Moment hierarchy for the transverse-field Ising ferromagnet on the hyperhoneycomb lattice, J = (−1, −1), h = 3

Spins 1/2 with Pauli matrices X, Y, Z sit on the infinite hyperhoneycomb lattice (the three-coordinated net (10,3)-b). Its 3D cell has four sites (A1 to A4), and A2(0,1,0) is A2 shifted by (0,1,0) cells. Each cell's six bonds form two symmetry classes:
class 1, J₁ = −1: A1–A4, A2–A3 (making dimers)
class 2, J₂ = −1: A1–A2, A1–A2(0,1,0), A3–A4(0,0,−1), A3–A4(1,0,−1) (making chains)
H = Σ J ZᵢZⱼ − h Σ Xᵢ counts each bond once, with h = 3. Bound the ground-state energy per site, e.

Bounds and proved ranges are rounded outwards (lower ends down, upper ends up), and a tiny safety margin can shift even round values. Gaps and percentages come from the printed numbers.

Let z₁, z₂ be the means of ⟨ZZ⟩ over each class and x that of ⟨X⟩ over the sites. Then e = −0.5 z₁ − z₂ − 3x. Squares give a first bound. Products are symmetrized, so that anticommuting strings cancel, and a string outside H is bounded by ±1.
Call A1 site 0 and A4, A2, A2(0,1,0) sites 1 to 3, with T₁ = Z₀Z₁, T₂ = Z₀Z₂+Z₀Z₃ and T₃ = X₀. For V = −1.12 + 0.17 T₁ + 0.17 T₂ + T₃,
  0 ≤ V² = 1.2544 − 0.3808 T₁ − 0.3808 T₂ − 2.24 T₃ + 0.0289 T₁² + 0.0578 T₁T₂ + 0.34 T₁T₃ + 0.0289 T₂² + 0.34 T₂T₃ + T₃².
On average T₁ = z₁, T₂ = 2z₂, T₃ = x, T₁² = 1, T₁T₂ ≤ 2, T₁T₃ = 0, T₂² ≤ 4, T₂T₃ = 0 and T₃² = 1, so −0.3808 z₁ − 0.7616 z₂ − 2.24 x ≥ −2.5145.
Multiplying by 1.313 gives e ≥ −3.30154 + R, with the remainder R = −0.00001 z₁ − 0.00002 z₂ − 0.05888 x (rounded away from zero). Since z₁ ≤ 1, z₂ ≤ 1 and x ≤ 1, R ≥ −0.05891. So e ≥ −3.3605.

Any state bounds e from above. These repeat a unit along the given cell vectors, perhaps with commuting or disjoint gates on top, so that interval arithmetic can evaluate them on the infinite lattice.
optimized unit | repeated by | e ≤
four unentangled spins | (1,0,0) (0,1,0) (0,0,1) | −3 + 10⁻⁶
four spins with 6 commuting gates exp(−iθSᶻSᶻ), one a bond, in local axes | (1,0,0) (0,1,0) (0,0,1) | −3.1194
one 16-site cluster | (2,1,−1) (1,−1,0) (0,1,1) | −3.0841
one 12-site cluster joined by three 4-site gates | (1,2,−1) (1,0,0) (0,1,1) | −3.1245

The matrix ⟨P†Q⟩ over any list of operators is positive semidefinite in every state. A ground state averaged over symmetries keeps its energy, so entries can be equated under translations and 16 point operations, and many vanish or coincide by spin symmetries and time reversal. Optimizing over the remaining entries, or moments, is a semidefinite program, whose dual certificate is verified in interval arithmetic. The list is centred on A1, with 1 included, and reach is the sum of an operator's sites' distances from the centre, in bonds. For example, with A1, A4, A2, A2(0,1,0) as sites 0 to 3, the matrix's real part includes
P \ Q | Z₀ | Z₁ | Z₂ | Z₃ | iY₀
Z₀ | 1 | z₁ | z₂ | z₂ | x
Z₁ | z₁ | 1 | ⟨Z₁Z₂⟩ | ⟨Z₁Z₂⟩ | 0
Z₂ | z₂ | ⟨Z₁Z₂⟩ | 1 | ⟨Z₂Z₃⟩ | 0
Z₃ | z₂ | ⟨Z₁Z₂⟩ | ⟨Z₂Z₃⟩ | 1 | 0
iY₀ | x | 0 | 0 | 0 | 1

rung | operators added (how many) | moments | e ≥ | relative gap to −3.1245 | uncertified z₁, z₂, x | seconds
1 | X, Y, Z to reach 1 (12); H's own bond strings to reach 1 (3) | 16 | −3.1852 | 1.9% | 0.30, 0.30, 0.91 | <0.1
2 | X, Y, Z to reach 3 (66); H's own bond strings to reach 3 (9) | 139 | −3.1335 | 0.29% | 0.20, 0.20, 0.95 | <0.1
3 | other Pauli strings on bonds to reach 3 (72) | 460 | −3.1293 | 0.15% | 0.18, 0.18, 0.95 | 0.1
4 | products of spins two steps apart to reach 2 (81) | 941 | −3.1290 | 0.14% | 0.18, 0.18, 0.95 | 0.5
5 | three-spin products to reach 2 (81) | 1197 | −3.1289 | 0.14% | 0.18, 0.18, 0.95 | 1
6 | X, Y, Z to reach 6 (420); H's own bond strings to reach 5 (21); three-spin products to reach 3 (243) | 6984 | −3.1280 | 0.11% | 0.18, 0.18, 0.96 | 110
Three-spin products live on connected triples.

Starting from rung 5's −3.1289, each group of operators is either dropped or extended by one shell, and the extensions' gains were used to choose rung 6:
operators | e ≥ if dropped | next reach (how many) | moments | e ≥ if extended
X, Y, Z | −3.1339 | 4 (138) | 2109 | −3.1282
H's own bond strings | −3.1289 | 5 (21) | 1410 | −3.1289
other Pauli strings on bonds | −3.1291 | 5 (168) | 2500 | −3.1289
products of spins two steps apart | −3.1290 | 4 (216) | 2924 | −3.1289
three-spin products | −3.1290 | 3 (243) | 1744 | −3.1289
Dropping X, Y, Z costs most, 0.005 or 114% of that rung's gap. Of the extensions that were run, that of X, Y, Z gains most, 0.0007 or 16% of that rung's gap.

Rung 6 raises the −3.3605 worked out above to −3.1280, with a separate certificate that isn't printed. So −3.1280 ≤ e ≤ −3.1245, which is 0.1245 to 0.1280 below the unentangled state's −3. Quantum Monte Carlo on 1024 sites at temperature 1/10 gives an uncertified −3.1285 ± 0.0005, which is 0.0005 below the lower bound, but within its error of it. Minimizing and maximizing a mean under rung 5 and e ≤ −3.1245 bounds it too.
symmetry-averaged mean | rung 6, uncertified | best trial state | proved range
z₁ | 0.175 | 0.170 | 0.123 to 0.238
z₂ | 0.175 | 0.163 | 0.138 to 0.225
x | 0.955 | 0.959 | 0.931 to 0.970
ZZ on A1–A3 (2 steps) | 0.046 | not run | 0.017 to 0.102
ZZ on A1–A1(0,1,0) (2 steps) | 0.046 | not run | 0.006 to 0.110
ZZ on A1–A4(1,0,0) (3 steps) | 0.014 | not run | −0.019 to 0.082
ZZ on A1–A4(0,0,−1) (3 steps) | 0.014 | not run | not run
ZZ on A1–A1(1,0,0) (4 steps) | 0.005 | not run | not run

At other values of h, rung 5 and a state with commuting gates, its repeating unit and angles chosen afresh for each row, give these bounds, beside the rung's uncertified means:
h | e ≥ | e ≤ | relative gap | z₁ | z₂ | x | ZZ on A1–A3
0 | −1.5001 | −1.4999 | 0.013% | 1.00 | 1.00 | 0.00 | 1.00
1 | −1.6701 | −1.6689 | 0.072% | 0.88 | 0.88 | 0.35 | 0.88
2 | −2.2266 | −2.2052 | 0.97% | 0.44 | 0.44 | 0.78 | 0.36
4 | −4.0951 | −4.0913 | 0.093% | 0.13 | 0.13 | 0.98 | 0.03
5 | −5.0757 | −5.0737 | 0.039% | 0.10 | 0.10 | 0.98 | 0.02
7 | −7.0539 | −7.0531 | 0.011% | 0.07 | 0.07 | 0.99 | 0.01